The best order of 7 unequal ions on a ring

7 classical particles move on a circle of radius 1: 1 of kind A (charge q = 1), 3 of kind B (charge q = 2), 2 of kind C (charge q = 3) and 1 of kind D (charge q = 6). A pair at chord distance r adds qq′/r. Find the order in the ground state, and enclose its energy E₀.

Bounds, including the cost of other orders, are rounded outwards (lower ones down, upper ones up), and the closest rival's energy down and its slack up. Percentages come from the printed bounds.

Clusters first. Each pair is best off diametrically opposite, which gives AB 3 × 1, AC 2 × 1.5, AD 1 × 3, BB 3 × 2, BC 6 × 3, BD 3 × 6, CC 1 × 4.5, CD 2 × 9. So E₀ ≥ 73.5. The sum of a triple's three such pair energies has the minimum (certified as below) ABB 4.569 (×3), ABC 6.228 (×6), ABD 11.073 (×3), ACC 8.437 (×1), ACD 14.895 (×2), BBB 6.928 (×1), BBC 9.206 (×6), BBD 15.816 (×3), BCC 12.079 (×3), BCD 20.409 (×6), CCD 25.733 (×1). Each pair lies in 5 triples, and dividing the total by 5 gives E₀ ≥ 83.31. The 35 clusters of 4, divided by 10, give 91.12. The 21 clusters of 5, divided by 10, give 97.68.

In a fixed cyclic order a pair's angle θ stays between 0 and 2π, and with r = 2 sin(θ/2) its energy has a second derivative of at least (1/8)qq′. Under shifts δ with Σqδ = 0, the pairs' Taylor terms ½ × (1/8)qq′(δ − δ′)² add up to (19/16)Σqδ², as Σq = 19. So trial angles with net torques G (per radian) bound their whole order by E ≥ E_trial − Σ (4/19)G²/q. Take ACBCBBD at 0, 42.7, 92.8, 142.8, 192.6, 236.7, 303.2 degrees. For each later particle, a row gives the distance, the pair energy and the torque on that particle, each calculated from the angles.
A₁ | 0.728, 4.12015, 5.2702 | 1.448, 1.38089, 0.6575 | 1.896, 1.58267, 0.2663 | 1.988, 1.00608, −0.0555 | 1.76, 1.13628, −0.3066 | 0.951, 6.3075, −5.8327
C₂ | 0.847, 7.08535, 7.58 | 1.533, 5.87004, 2.4584 | 1.931, 3.10656, 0.4177 | 1.985, 3.02253, −0.1856 | 1.526, 11.79195, −4.9913
B₃ | 0.845, 7.0986, 7.6115 | 1.53, 2.61465, 1.1009 | 1.902, 2.10352, 0.3428 | 1.93, 6.21751, −0.8446
C₄ | 0.842, 7.12528, 7.6751 | 1.462, 4.10532, 1.9175 | 1.971, 9.13327, 0.7888
B₅ | 0.751, 5.32743, 6.5764 | 1.644, 7.29799, 2.5267
B₆ | 1.097, 10.94305, 8.3455
particle | G | slack
A₁ | 0.0008 | 1.3×10⁻⁷
C₂ | −0.009 | 5.7×10⁻⁶
B₃ | 0.0269 | 7.6×10⁻⁵
C₄ | −0.0452 | 0.00014
B₅ | 0.0351 | 0.00013
B₆ | −0.001 | 1.1×10⁻⁷
D₇ | −0.0076 | 2.0×10⁻⁶
The rows' pair energies sum to 15.53357 + 30.87643 + 18.03428 + 20.36387 + 12.62542 + 10.94305. The minimum for ACBCBBD is therefore in [108.37626, 108.37663].

trial for ACBCBBD | lower | upper | gap/E₀
equal spacing | 97 | 110 | 12%
equilibrium rounded to 5° | 107.2 | 108.5 | 1.2%
equilibrium rounded to 1° | 108.3693 | 108.3782 | 0.0082%
equilibrium rounded to 0.1° | 108.37626 | 108.37663 | 0.00034%
Measured from the final upper bound, the cluster bounds leave 32%, 23%, 16% and 9.9%.

The closest rival, ABCBCBD, taken at 0, 36, 86, 136, 186, 237, 304, has the torques −0.02, 0.073, −0.047, −0.072, −0.006, 0.064, 0.008, so it can't go below its energy less its slack, 108.3872 − 0.0018 = 108.3854. Certifying all 30 orders (up to rotation and reflection) at their equilibria, in interval arithmetic, took 0.09 s. The table has the lowest 14 and the highest two.
rank | order | spacings, each to the nearest degree | E, at least
1 | ACBCBBD | 43, 50, 50, 50, 44, 66, 57 | 108.37659
2 | ABCBCBD | 36, 50, 50, 50, 51, 67, 56 | 108.3869
3 | ABCCBBD | 36, 50, 57, 50, 44, 66, 56 | 108.3931
4 | ACBBCBD | 43, 50, 43, 50, 51, 67, 57 | 108.4003
5 | ACCBBBD | 43, 57, 50, 43, 44, 66, 57 | 108.4124
6 | ABBCCBD | 36, 43, 50, 57, 51, 67, 56 | 108.4209
7 | ACBBDBC | 41, 50, 44, 67, 67, 51, 41 | 108.4468
8 | ABDBCBC | 35, 66, 67, 51, 50, 50, 41 | 108.4637
9 | ABDBBCC | 35, 66, 67, 44, 50, 57, 41 | 108.4665
10 | ABCBBCD | 36, 50, 50, 43, 50, 75, 56 | 108.500
11 | ABCBDBC | 35, 49, 51, 67, 67, 51, 40 | 108.501
12 | ABBCBCD | 36, 43, 50, 50, 51, 75, 56 | 108.504
13 | ABBDBCC | 34, 43, 66, 67, 51, 57, 40 | 108.512
14 | ACBBBCD | 43, 50, 43, 43, 50, 75, 57 | 108.521
29 | ABBBCDC | 34, 42, 43, 50, 75, 75, 41 | 108.739
30 | ABBCDCB | 34, 42, 50, 75, 75, 50, 34 | 108.793
The first equilibrium's energy is at most 108.37660. So 108.37659 ≤ E₀ ≤ 108.37660, and the ground state is ACBCBBD. Any inequivalent order costs at least 0.010 more, about 0.0092% of E₀.